Casimir bounds for Fe₈Cr₆ as a polyhedron of 20 triangles and 2 quadrilaterals

Sites 1, 2, 4, 5, 9, 10, 11, 13 are Fe³⁺ (s = 5/2); sites 3, 6, 7, 8, 12, 14 are Cr³⁺ (s = 3/2). H = Σ J Sᵢ·Sⱼ over 34 bonds (model values, cm⁻¹):
J = 50 on 1–2, 1–4, 1–5, 2–5, 4–5, 9–10, 9–11, 9–13, 10–11, 10–13
J = 10 on 3–7, 6–7, 6–14, 7–8, 8–14, 12–14
J = −4 on 2–3, 2–6, 2–7, 3–4, 4–7, 4–8, 5–6, 5–8, 5–14, 6–9, 6–13, 7–9, 8–9, 8–11, 11–12, 11–14, 12–13, 13–14
Bound E₀, the lowest of its 6.9×10⁹ energies, by splitting H into solvable pieces.

Bounds are rounded outwards (lower ones down, upper ones up). Gaps, the slack and its shares come from the printed numbers.

If H is a sum of pieces, E₀ is at least the sum of their lowest eigenvalues. S(A) sums the spins on the sites A, so S(A)² = Σ s(s+1) + 2Σ Sᵢ·Sⱼ. Two such spins of sizes a and b, coupled to c (written a ⊗ b → c), have S(A)·S(B) = [c(c+1) − a(a+1) − b(b+1)]/2. Images are under the 4 symmetries generated by (2 4)(6 8)(11 13) and (1 10)(2 11)(3 12)(4 13)(5 9)(6 8)(7 14).

Minimizing each bond, E₀ ≥ −10×50×(5/2)×(5/2 + 1) − 18×4×(3/2)×(5/2) − 6×10×(3/2)×(3/2 + 1) = −4870. That would need S₁·S(2,4,5) = −3×8.75 = −26.25, below its minimum −21.25.

A star is a site with some of its neighbours. A linear program shares the couplings among stars:
  50 S₁·S(2,4,5) ≥ −50×(5/2)×(15/2 + 1) = −1062.5; likewise S₁₀·S(9,11,13)
  10 S₇·S(3,6,8) ≥ −10×(3/2)×(9/2 + 1) = −82.5; likewise S₁₄·S(6,8,12)
  50 S₅·S(2,4) ≥ −50×(5/2)×(5 + 1) = −750; likewise S₉·S(11,13)
  −4 S₂·S₃ ≥ −4×(5/2)×(3/2) = −15; likewise S₃·S₄, S₁₁·S₁₂ and S₁₂·S₁₃
  −4 S₂·S₆ ≥ −4×(5/2)×(3/2) = −15; likewise S₄·S₈, S₆·S₁₃ and S₈·S₁₁
  −4 S₂·S₇ ≥ −4×(5/2)×(3/2) = −15; likewise S₄·S₇, S₁₁·S₁₄ and S₁₃·S₁₄
  −4 S₅·S₆ ≥ −4×(5/2)×(3/2) = −15; likewise S₅·S₈, S₆·S₉ and S₈·S₉
  −4 S₅·S₁₄ ≥ −4×(5/2)×(3/2) = −15; likewise S₇·S₉
So E₀ ≥ −2×1062.5 − 2×82.5 − 2×750 − 4×15 − 4×15 − 4×15 − 4×15 − 2×15 = −4060. No weights do better: ⟨Sᵢ·Sⱼ⟩ = −7.5 on 1–2, 2–5; −6.25 on 1–5; 3.75 on 2–3, 2–6, 2–7, 5–6, 5–14; −2.25 on 3–7; −3 on 6–7 (and images) obeys all such inequalities at this energy. But it makes S(1,2,5)² = 26.25 + 2×(−2×7.5 − 6.25) = −16.25, below its minimum 0.75.

Adding triangles:
  10 S₇·S(3,6,8) ≥ −10×(3/2)×(9/2 + 1) = −82.5; likewise S₁₄·S(6,8,12)
  12.5 S(1,2,5)² ≥ 12.5×(1/2)×(3/2) = 9.375; likewise S(1,4,5)², S(9,10,11)² and S(9,10,13)²
  25 S₂·S(1,5) ≥ −25×(5/2)×(5 + 1) = −375; likewise S₄·S(1,5), S₁₁·S(9,10) and S₁₃·S(9,10)
  −4 S₂·S₃ ≥ −4×(5/2)×(3/2) = −15; likewise S₃·S₄, S₁₁·S₁₂ and S₁₂·S₁₃
  −4 S₂·S₆ ≥ −4×(5/2)×(3/2) = −15; likewise S₄·S₈, S₆·S₁₃ and S₈·S₁₁
  −4 S₂·S₇ ≥ −4×(5/2)×(3/2) = −15; likewise S₄·S₇, S₁₁·S₁₄ and S₁₃·S₁₄
  −4 S₅·S₆ ≥ −4×(5/2)×(3/2) = −15; likewise S₅·S₈, S₆·S₉ and S₈·S₉
  −4 S₅·S₁₄ ≥ −4×(5/2)×(3/2) = −15; likewise S₇·S₉
Pairs in several pieces get their full J: 2×25 = 50 on 1–2, 1–5, 2–5 (and pairs equivalent by symmetry). Subtract the squares' s(s+1) terms, 150×8.75 = 1312.5. So E₀ ≥ −2×82.5 + 4×9.375 − 4×375 − 4×15 − 4×15 − 4×15 − 4×15 − 2×15 − 1312.5 = −3210. Bicliques such as S(2,4)·S(1,3,5,7) gain nothing.

S(A)², S(B)² and S(A)·S(B) commute, so mixed pieces are solvable too, bonded or not:
  50 S₁·S(2,4,5) + 24 S(2,4,5)² is least at 5/2 ⊗ 5/2 → 0: 50×(−8.75) + 24×8.75 = −227.5 [2 images]
  −2 S₂·S(3,6,7) + S(3,6,7)² is least at 5/2 ⊗ 5/2 → 5: −2×6.25 + 8.75 = −3.75 [4 images]
  −2 S₂·S(3,7) + 1.5 S(3,7)² is least at 5/2 ⊗ 1 → 7/2: −2×2.5 + 1.5×2 = −2 [4 images]
  −2 S₅·S(6,14) + 4 S(6,14)² is least at 5/2 ⊗ 0 → 5/2: −2×0 + 4×0 = 0 [4 images]
  −2 S₆·S(2,5) + S(2,5)² is least at 3/2 ⊗ 1 → 5/2: −2×1.5 + 2 = −1 [4 images]
  −48 S₂·S₄ ≥ −48×(5/2)×(5/2) = −300; likewise S₁₁·S₁₃
  −2 S₃·S₆ ≥ −2×(3/2)×(3/2) = −4.5; likewise S₃·S₈, S₆·S₁₂ and S₈·S₁₂
Pairs in several pieces get their full J: −2×2 = −4 on 2–3, 2–6, 2–7, 5–6, 5–14; 48 − 48 = 0 on 2–4; 48 + 2 = 50 on 2–5; 2 − 2 = 0 on 3–6; 2×3 + 2×2 = 10 on 3–7; 8 + 2 = 10 on 6–7 (and pairs equivalent by symmetry). Subtract the squares' s(s+1) terms, 152×8.75 + 56×3.75 = 1540. So E₀ ≥ −2×227.5 − 4×3.75 − 4×2 − 4×1 − 2×300 − 4×4.5 − 1540 = −2640.

Any state's mean energy bounds E₀ from above. A collinear state with 2, 3, 4, 6, 8, 11, 12, 13 down frustrates 1–5, 2–7, 4–7, 5–6, 5–8, 6–9, 8–9, 9–10, 11–14, 13–14 and gives −8×312.5 − 6×22.5 − 10×15 + 8×15 + 2×312.5 = −2040. In a coupled state Sᵢ acts as gᵢS(A) (projection theorem), with g = 1 at first. Joining A to B adds the energy K times the product S(A)·S(B), where K = Σ J gᵢgⱼ over the bonds between them:
  Align S(1,5) to 5: g = 1/2, inner bonds 50×6.25 = 312.5.
  Align S(2,4) to 5: g = 1/2.
  Align S(6,8,12) to 9/2: g = 1/3.
  Align S(9,10) to 5: g = 1/2, inner bonds 50×6.25 = 312.5.
  Align S(11,13) to 5: g = 1/2.
  S(1,5) with S(2,4), 5 ⊗ 5 → 0: product (0 − 30 − 30)/2 = −30, K = 4×50×(1/2)×(1/2) = 50, energy −1500.
  S(9,10) with S(11,13), 5 ⊗ 5 → 0: product (0 − 30 − 30)/2 = −30, K = 4×50×(1/2)×(1/2) = 50, energy −1500.
  S(6,8,12) with S₁₄, 9/2 ⊗ 3/2 → 3: product (12 − 24.75 − 3.75)/2 = −8.25, K = 3×10×(1/3) = 10, energy −82.5; g scales by (24.75 − 8.25)/12 = 11/8 and −3/8.
  S₃ with S(6,8,12,14), 3/2 ⊗ 3 → 9/2: product (24.75 − 3.75 − 12)/2 = 4.5, K = 0, energy 0; g scales by (3.75 + 4.5)/24.75 = 1/3 and 2/3.
  S(3,6,8,12,14) with S₇, 9/2 ⊗ 3/2 → 3: product (12 − 24.75 − 3.75)/2 = −8.25, K = 10×(1/3) + 2×10×(11/36) = 85/9, energy −935/12.
So E₀ ≤ 2×312.5 − 2×1500 − 82.5 − 935/12 = −30425/12, with S = 3 carried by S(3,6,7,8,12,14).

method | certified E₀ | relative gap to −2551.6
34 bonds | ≥ −4870.0 | 91%
+ 462 stars | ≥ −4060.0 | 59%
+ 20 triangles | ≥ −3210.0 | 26%
+ 67 bicliques | ≥ −3210.0 | 26%
24 pieces as above | ≥ −2640.0 | 3.5%
best mixed pieces found on pairs, ≤ 6 connected sites, stars or bicliques (1 s) | ≥ −2605.0 | 2.1%
SDP, ⟨O†O⟩ ≥ 0 for O linear in the spins (34 moments, <0.1 s) | ≥ −2927.7 | 15%
SDP, O quadratic (1247 moments, 2 s) | ≥ −2556.9 | 0.21%
collinear | ≤ −2040.0 | 20%
coupled | ≤ −2535.4 | 0.63%
matrix-product state (80 multiplets kept, S = 3, 6 s) | ≤ −2551.6 | 0

Uncertified ⟨Sᵢ·Sⱼ⟩, averaged over images, in the matrix-product state (coupled state in brackets): −7.45 (−7.50) on 1–2, 6.20 (6.25) on 1–5, 1.38 (0.00) on 2–3, −7.47 (−7.50) on 2–5, 0.62 (0.00) on 2–6, −0.31 (0.00) on 2–7, −2.53 (−2.75) on 3–7, −0.39 (0.00) on 5–6, 0.81 (0.00) on 5–14, −2.72 (−2.64) on 6–7. The last split's slack, −2551.6 + 2640 = 88.4, divides among its pieces by how far their means in that state (from unrounded correlations) exceed their minima:
piece | mean | minimum | share with images
−2 S₅·S(6,14) + 4 S(6,14)² | 7.4 | 0 | 33%
−2 S₂·S(3,6,7) + S(3,6,7)² | 1.5 | −3.75 | 24%
−2 S₂·S(3,7) + 1.5 S(3,7)² | 1.5 | −2 | 16%
−2 S₆·S(2,5) + S(2,5)² | 2.1 | −1 | 14%
50 S₁·S(2,4,5) + 24 S(2,4,5)² | −222.7 | −227.5 | 11%
−2 S₃·S₆ | −4.16 | −4.5 | 2%
−48 S₂·S₄ | −299.97 | −300 | <0.5%